Casimir bounds for Cu₆ as a 6-site fragment of the triangular lattice

All 6 sites are Cu²⁺ (s = 1/2). H = Σ J Sᵢ·Sⱼ over 7 bonds (model values, cm⁻¹):
J = 10 on 1–2, 1–3, 2–3, 2–5, 3–4, 3–5, 5–6
Bound E₀, the lowest of its 64 energies, by splitting H into solvable pieces.

Bounds are rounded outwards (lower ones down, upper ones up). Gaps, the slack and its shares come from the printed numbers.

If H is a sum of pieces, E₀ is at least the sum of their lowest eigenvalues. S(A) sums the spins on the sites A, so S(A)² = Σ s(s+1) + 2Σ Sᵢ·Sⱼ. Two such spins of sizes a and b, coupled to c (written a ⊗ b → c), have S(A)·S(B) = [c(c+1) − a(a+1) − b(b+1)]/2.

Minimizing each bond, E₀ ≥ −7×10×(1/2)×(1/2 + 1) = −52.5. That would need S₃·S(1,2,4,5) = −4×0.75 = −3, below its minimum −1.5.

A star is a site with some of its neighbours. A linear program shares the couplings among stars:
  10 S₃·S(1,2,4) ≥ −10×(1/2)×(3/2 + 1) = −12.5
  10 S₂·S(1,5) ≥ −10×(1/2)×(1 + 1) = −10
  10 S₅·S(3,6) ≥ −10×(1/2)×(1 + 1) = −10
So E₀ ≥ −12.5 − 10 − 10 = −32.5. No weights do better: ⟨Sᵢ·Sⱼ⟩ = −0.75 on 1–2, 3–4, 5–6; −0.25 on 1–3, 2–3, 2–5, 3–5 obeys all such inequalities at this energy. But it makes S(1,2,3)² = 2.25 + 2×(−0.75 − 2×0.25) = −0.25, below its minimum 0.75.

Adding triangles:
  5 S(1,2,3)² ≥ 5×(1/2)×(3/2) = 3.75
  10 S₃·S(4,5) ≥ −10×(1/2)×(1 + 1) = −10
  10 S₅·S(2,6) ≥ −10×(1/2)×(1 + 1) = −10
Subtract the squares' s(s+1) terms, 15×0.75 = 11.25. So E₀ ≥ 3.75 − 10 − 10 − 11.25 = −27.5. Bicliques such as S(1,5)·S(2,3) gain nothing.

Any state's mean energy bounds E₀ from above. A collinear state with 2, 3, 6 down frustrates 2–3 and gives −6×2.5 + 2.5 = −12.5. In a coupled state Sᵢ acts as gᵢS(A) (projection theorem), with g = 1 at first. Joining A to B adds the energy K times the product S(A)·S(B), where K = Σ J gᵢgⱼ over the bonds between them:
  Align S(1,5) to 1: g = 1/2.
  Align S(3,6) to 1: g = 1/2.
  S(3,6) with S₄, 1 ⊗ 1/2 → 1/2: product (0.75 − 2 − 0.75)/2 = −1, K = 10×(1/2) = 5, energy −5; g scales by (2 − 1)/0.75 = 4/3 and −1/3.
  S(1,5) with S₂, 1 ⊗ 1/2 → 1/2: product (0.75 − 2 − 0.75)/2 = −1, K = 2×10×(1/2) = 10, energy −10; g scales by (2 − 1)/0.75 = 4/3 and −1/3.
  S(1,2,5) with S(3,4,6), 1/2 ⊗ 1/2 → 0: product (0 − 0.75 − 0.75)/2 = −0.75, K = 3×10×(2/3)×(2/3) + 10×(−1/3)×(2/3) = 100/9, energy −25/3.
So E₀ ≤ −5 − 10 − 25/3 = −70/3, with S = 0.

method | certified E₀ | relative gap to −24.94644
7 bonds | ≥ −52.500 | 110%
+ 20 stars | ≥ −32.500 | 30%
+ 2 triangles | ≥ −27.500 | 10%
+ 1 biclique | ≥ −27.500 | 10%
+ mixtures of S(A)², S(B)², S(A)·S(B) (<0.1 s) | ≥ −27.500 | 10%
SDP, ⟨O†O⟩ ≥ 0 for O linear in the spins (15 moments, <0.1 s) | ≥ −37.501 | 50%
SDP, O quadratic (60 moments, <0.1 s) | ≥ −24.94645 | <0.001%
collinear | ≤ −12.500 | 50%
coupled | ≤ −23.333 | 6.5%
diagonalization (blocks ≤ 9, <0.1 s) | −24.94645 to −24.94644 | 0

Uncertified ⟨Sᵢ·Sⱼ⟩ in the ground state (coupled state in brackets): −0.665 (−0.500) on 1–2, −0.154 (−0.333) on 1–3, 0.110 (0.167) on 2–3, −0.277 (−0.500) on 2–5, −0.665 (−0.500) on 3–4, −0.235 (−0.333) on 3–5, −0.608 (−0.333) on 5–6. The last split's slack, −24.94644 + 27.5 = 2.55356, divides among its pieces by how far their means in that state (from unrounded correlations) exceed their minima:
piece | mean | minimum | share
10 S₅·S(2,6) | −8.86 | −10 | 45%
10 S₃·S(4,5) | −9.0 | −10 | 39%
5 S(1,2,3)² | 4.16 | 3.75 | 16%

Diagonalization finds S = 0 for the ground state. It puts other total spins, led by 1, above −20.652, so at least 4.29444 cm⁻¹ higher.